Order of two Bloch levels at Γ in a hexagonal lattice with plane group p3m1

A particle in the infinite continuum has H = −∇² + V, with

V = 0.1 C₁ + 0.05 C₂
C₁ = cos x + cos y + cos(x − y)
C₂ = sin x − sin y − sin(x − y)

The coordinates are the phases bᵢ·r of the cell's reciprocal basis, so ∇² = ∂x² + ∂x∂y + ∂y², with energies in units of ħ²b₁²/2m. Reciprocal vectors G = (h, j) have integer entries, and |G|² = h² + hj + j².

At Bloch vector k = (0, 0), sector A is even under (x, y) → (−x + y, y) and (−y, −x). Sector B is odd under (−x + y, y) and (−y, −x). Bound their lowest levels, E_A and E_B, and Δ = E_B − E_A.

Bounds are rounded outwards (lower ones down, upper ones up). Percentages, and bounds on Δ for this V, come from the printed numbers.

Term by term V ≥ −(0.1×3 + 0.05×3) = −0.45, and subdividing the cell proves V ≥ v = −0.28.

Sector A has symmetrized waves of kinetic energy 0, 1, 1, …, of which six are needed.

function | kinetic energy t | mean square
f₁ = 1 | 0 | 1
f₂ = cos x + cos y + cos(x − y) | 1 | 3/2
f₃ = sin x − sin y − sin(x − y) | 1 | 3/2
f₄ = cos(2x − y) + cos(x − 2y) + cos(x + y) | 3 | 3/2
f₅ = cos 2x + cos 2y + cos(2x − 2y) | 4 | 3/2
f₆ = sin 2x − sin 2y − sin(2x − 2y) | 4 | 3/2

C₁f₁ = f₂
C₂f₁ = f₃
Vf₁ = 0.1 f₂ + 0.05 f₃
C₁f₂ = (3/2) f₁ + f₂ + f₄ + (1/2) f₅
C₂f₂ = −f₃ + (1/2) f₆
Vf₂ = 0.15 f₁ + 0.1 f₂ − 0.05 f₃ + 0.1 f₄ + 0.05 f₅ + 0.025 f₆

So f₁ has energy θ = 0, and squared couplings (after normalization) w₂ = 0.1²×(3/2) = 0.015 and w₃ = 0.05²×(3/2) = 0.00375. Orthogonal to f₁ and f₂, H ≥ t + v ≥ 1 − 0.28 = 0.72. So E = −0.0196 is a lower bound if the Schur complement of H − E on f₁ and f₂ is nonnegative. Each other function lowers that by at most the product of its couplings over t + v − E, which leaves [[a, b], [b, c]], with
a = 0.0196 − 0.00375/0.7396 ≥ 0.01452
c = 1.6794 − 0.00375/0.7396 − 0.015/2.7396 − 0.0046875/3.7396 ≥ 1.6676
|b| = |0.15 + 0.00375/0.7396| ≤ 0.15508
As a > 0 and ac ≥ b², E_A ≥ −0.0196. From above, f₁ + u f₂ has energy (0.3 u + 1.65 u²)/(1 + 1.5 u²), and u = −0.09 gives E_A ≤ −0.0134.

Sector B starts at t = 3, 7, 7, …, of which six are needed.

function | t | mean square
g₁ = sin(2x − y) − sin(x − 2y) − sin(x + y) | 3 | 3/2
g₂ = cos(3x − 2y) − cos(3x − y) − cos(2x − 3y) + cos(2x + y) + cos(x − 3y) − cos(x + 2y) | 7 | 3
g₃ = sin(3x − 2y) + sin(3x − y) − sin(2x − 3y) − sin(2x + y) − sin(x − 3y) − sin(x + 2y) | 7 | 3
g₄ = sin(4x − 2y) − sin(2x − 4y) − sin(2x + 2y) | 12 | 3/2
g₅ = cos(4x − 3y) − cos(4x − y) − cos(3x − 4y) + cos(3x + y) + cos(x − 4y) − cos(x + 3y) | 13 | 3
g₆ = sin(4x − 3y) + sin(4x − y) − sin(3x − 4y) − sin(3x + y) − sin(x − 4y) − sin(x + 3y) | 13 | 3

C₁g₁ = (1/2) g₃
C₂g₁ = (1/2) g₂
Vg₁ = 0.025 g₂ + 0.05 g₃
C₁g₃ = g₁ + (1/2) g₃ + g₄ + (1/2) g₆
C₂g₃ = −(1/2) g₂ + (1/2) g₅
Vg₃ = 0.1 g₁ − 0.025 g₂ + 0.05 g₃ + 0.1 g₄ + 0.025 g₅ + 0.05 g₆

Here θ = 3, and w₂ = 0.025²×2 = 0.00125 and w₃ = 0.05²×2 = 0.005. Keeping g₁ and g₃, with E = 2.9984 below 7 − 0.28:
a = 0.0016 − 0.00125/3.7216 ≥ 0.00126
c = 8.1032 − 0.00125/3.7216 − 0.01/8.7216 − 0.00625/9.7216 ≥ 8.10107
|b| = |0.1 + 0.00125/3.7216| ≤ 0.10034
As a > 0 and ac ≥ b², E_B ≥ 2.9984. From above, g₁ + u g₃ has energy (3 + 0.2 u + 14.1 u²)/(1 + 2 u²), and u = −0.012 gives E_B ≤ 2.9988.

So far 3.0118 ≤ Δ ≤ 3.0184, which already puts A lower. Now let P project on a sector's n functions of least kinetic energy, listed above or not. Ritz's upper bound ignores the rest. Schur's lower bound keeps the couplings to them, but lowers V to −0.28 among them. Aronszajn's lowers W = V + 0.28 ≥ 0 to WP(PWP)⁻¹PW, and also bounds the second level, which Temple's inequality needs.

sector | n | Ritz (upper) | Schur | Aronszajn | Temple | (upper − best lower)/splitting | time
A | 1 | 0.000 | −0.026 | −0.024 | −0.027 | 0.80% | 3 ms
A | 3 | −0.018272 | −0.018368 | −0.018365 | −0.018573 | 0.0031% | 3 ms
A | 8 | −0.01835873 | −0.01835875 | −0.01835875 | −0.01835876 | 6.6×10⁻⁷% | 3 ms
B | 1 | 3.0000 | 2.9983 | 2.9983 | 2.9983 | 0.056% | 3 ms
B | 3 | 2.99844171 | 2.99844130 | 2.99844130 | 2.99844078 | 1.4×10⁻⁵% | 3 ms
B | 8 | 2.99844132 | 2.99844131 | 2.99844131 | 2.99844131 | 3.3×10⁻⁷% | 2 ms

Hence 3.01680004 ≤ Δ ≤ 3.01680007, and A is lower. Among all the levels at this k (uncertified), E_A is band 1 and E_B is band 13.

First-order perturbation theory gives Δ = 3. Second order gives 0 − 0.01875/1 ≈ −0.0187500 for A, which is provably too low, by about 0.013% of |Δ|. For B it gives 3 − 0.00625/4 ≈ 2.9984375, which is provably too low, by about 0.00013% of |Δ|.

By Hellmann–Feynman, ⟨C⟩ is a level's slope in that term's amplitude. Every term has mean 0 in f₁ and g₁. The means in the converged states are uncertified, and the last column is proved.

term | mean in state A | in state B | Δ without the term
C₁ | −0.27 | −0.02 | [3.00, 3.01]
C₂ | −0.19 | −0.01 | [3.01, 3.02]